Two-sided bounds on the π ionization energies of OCHCHCHCHCHCHO

C₆H₆O₂ is the planar all-trans zigzag O–CH–CH–CH–CH–CH–CH–O, numbered 1 to 8 in that order. Its chain bonds lie in the yz plane at ±30° to +y, with the even atoms towards +z, and all its angles are 120°. Its bonds, and their symmetric copies, are O1–C2 = 1.22, C2–C3 = 1.47, C3–C4 = 1.36, C4–C5 = 1.45 and C–H = 1.09 Å. Ĥ is the Coulomb Hamiltonian of 8 π electrons (50 more are frozen) in 8 orbitals: π₁² π₂² π₃² π₄² of Hartree–Fock (RHF) in cc-pVDZ, and the 4 virtual π combinations closest to the STO-3G space. Its rounded integrals define a finite-basis problem, not the continuum one. Energies are in eV, with totals counted from E(RHF) = −380.404 Eh. The Fock levels are π₁ −14.99 (20% each on O1 and O8), π₂ −14.73 (26% each on O1 and O8), π₃ −12.64 (26% each on C4 and C5), π₄ −9.57 (28% each on C3 and C6), π₅ 2.69 (17% each on C3 and C6), π₆ 5.80 (22% each on C2 and C7), π₇ 8.63 (22% each on C2 and C7) and π₈ 10.37 (21% each on C4 and C5). Percentages are uncertified weights of orbitals on atoms and, below, of vectors in excitations i → a of the RHF determinant (only the largest are listed).

ψ is the lowest of 900 ¹Ag states (in C₂h). Bound the vertical ionization energies I₁ ≤ I₂ ≤ …, counted within each symmetry, to ²Bg and ²Au states of C₆H₆O₂⁺ in the same orbitals, with trial spaces of up to n + 1 holes and n particles (1h, 2h1p, …) and sharp floors under higher levels. Bounds are rounded outwards. Widths are taken from the printed bounds; other table entries, intermediate steps and diagnostics use unrounded values.

As exceptions, the intervals for I + ε and comparisons between bounds come from the printed numbers. In the tables, the Ritz value θ₁ is an upper bound, and so is rounded up.

A converged Temple bound fixes ψ's energy at −2.9751. Counted from there, Ritz values θ_j are upper bounds on I_j. Let W be the Gram matrix of their residuals, with W₁₁ = σ₁². Let β_m be level m + 1, rounded down after an untimed diagonalization and proved by a Cholesky factorization, so that I_(m+1) ≥ β_m. If θ_m < β_m, the eigenvalues of the m×m matrix θ_j δ_jk − W_jk/√((β_m − θ_j)(β_m − θ_k)) are lower bounds on I₁ to I_m (Lehmann; Temple for m = 1).

²Bg has 1176 states, beginning with 84% π₄ hole, 58% π₂ hole, 25% π₄² → π₆ and 19% π₁ π₄ → π₅, and β₁ = 13.44, β₂ = 16.64 and β₃ = 17.58. The bare π₄ hole has θ = 9.574 + 2.975, and 19% of its variance is from 2h1p terms; its largest part is 8.3% π₁ π₂ π₄ → π₅ π₆. At 3h2p, θ₁ = 9.748, θ₂ = 14.010, W₁₁ = 8.983, W₂₂ = 15.07 and |W₁₂| = 1.054. Temple gives I₁ ≥ 9.748 − 8.983/(13.44 − 9.748) ≈ 7.31. For m = 2 the diagonal is 9.748 − 8.983/6.892 = 8.44 and 14.010 − 15.07/2.630 = 8.28, and the coupling 1.054/√(6.892×2.630) = 0.248, so I₁ ≥ 8.10 and I₂ ≥ 8.62.
space | size | ms | θ₁ | σ₁ | I₁ ≥ (m = 1) | I₁ ≥ (m = 2) | I₁ ≥ (m = 3) | I₂ without β₁
1h | 2 | 4 | 12.55 | 7.70 | −54.05 | – | – | ≤ 17.71
2h1p | 34 | 5 | 11.73 | 7.09 | −17.65 | −22.94 | – | [1.55, 15.52]
3h2p | 206 | 8 | 9.75 | 3.00 | 7.31 | 8.10 | – | [8.62, 14.02]
4h3p | 588 | 29 | 9.63 | 2.28 | 8.26 | 8.87 | 8.91 | [12.24, 13.55]
5h4p | 970 | 110 | 9.509 | 0.565 | 9.427 | 9.463 | 9.468 | [13.27, 13.46]
6h5p | 1142 | 170 | 9.505 | 0.333 | 9.476 | 9.489 | 9.490 | [13.428, 13.445]
At 5h4p, m = 3 is 2.0 times as tight as Temple.

²Au has 1176 states, beginning with 71% π₃ hole, 59% π₁ hole, 55% π₄² → π₅ and 15% π₂ π₄ → π₅, and β₁ = 13.70, β₂ = 14.82 and β₃ = 17.21. The bare π₃ hole has θ = 12.640 + 2.975, and 20% of its variance is from 2h1p terms; its largest part is 8.2% π₁ π₂ π₃ → π₅ π₆. At 3h2p, Temple gives I₁ ≥ 12.375 − 3.516²/(13.70 − 12.375) ≈ 3.04.
space | size | ms | θ₁ | σ₁ | I₁ ≥ (m = 1) | I₁ ≥ (m = 2) | I₁ ≥ (m = 3) | I₂ without β₁
1h | 2 | 4 | 15.62 | 7.76 | – | – | – | ≤ 17.97
2h1p | 34 | 6 | 14.15 | 6.81 | – | – | −1502 | [−19.81, 15.92]
3h2p | 206 | 9 | 12.38 | 3.52 | 3.04 | −12.28 | −15.68 | [9.18, 14.26]
4h3p | 588 | 31 | 12.09 | 2.23 | 9.01 | 8.74 | 10.97 | [12.45, 13.83]
5h4p | 970 | 110 | 11.98 | 0.777 | 11.62 | 11.76 | 11.84 | [13.50, 13.72]
6h5p | 1142 | 180 | 11.964 | 0.330 | 11.901 | 11.925 | 11.943 | [13.678, 13.707]
At 6h5p, m = 3 is 3.0 times as tight as Temple. At 3h2p, m = 3 is 3.0 times looser than Temple.

The best bounds, including those from β, compare with Koopmans' theorem (ε is the Fock level, as rounded) as follows, for the distinct tabulated levels enclosed to within 2 eV:
state | largest part | I | width/I | Koopmans' −ε | I + ε
1 ²Bg | 84% π₄ hole | [9.490, 9.505] | 0.16% | 9.57 | [−0.080, −0.065]
1 ²Au | 71% π₃ hole | [11.943, 11.964] | 0.18% | 12.64 | [−0.697, −0.676]
2 ²Bg | 58% π₂ hole | [13.44, 13.445] | 0.037% | 14.73 | [−1.290, −1.285]
2 ²Au | 59% π₁ hole | [13.70, 13.707] | 0.051% | 14.99 | [−1.290, −1.283]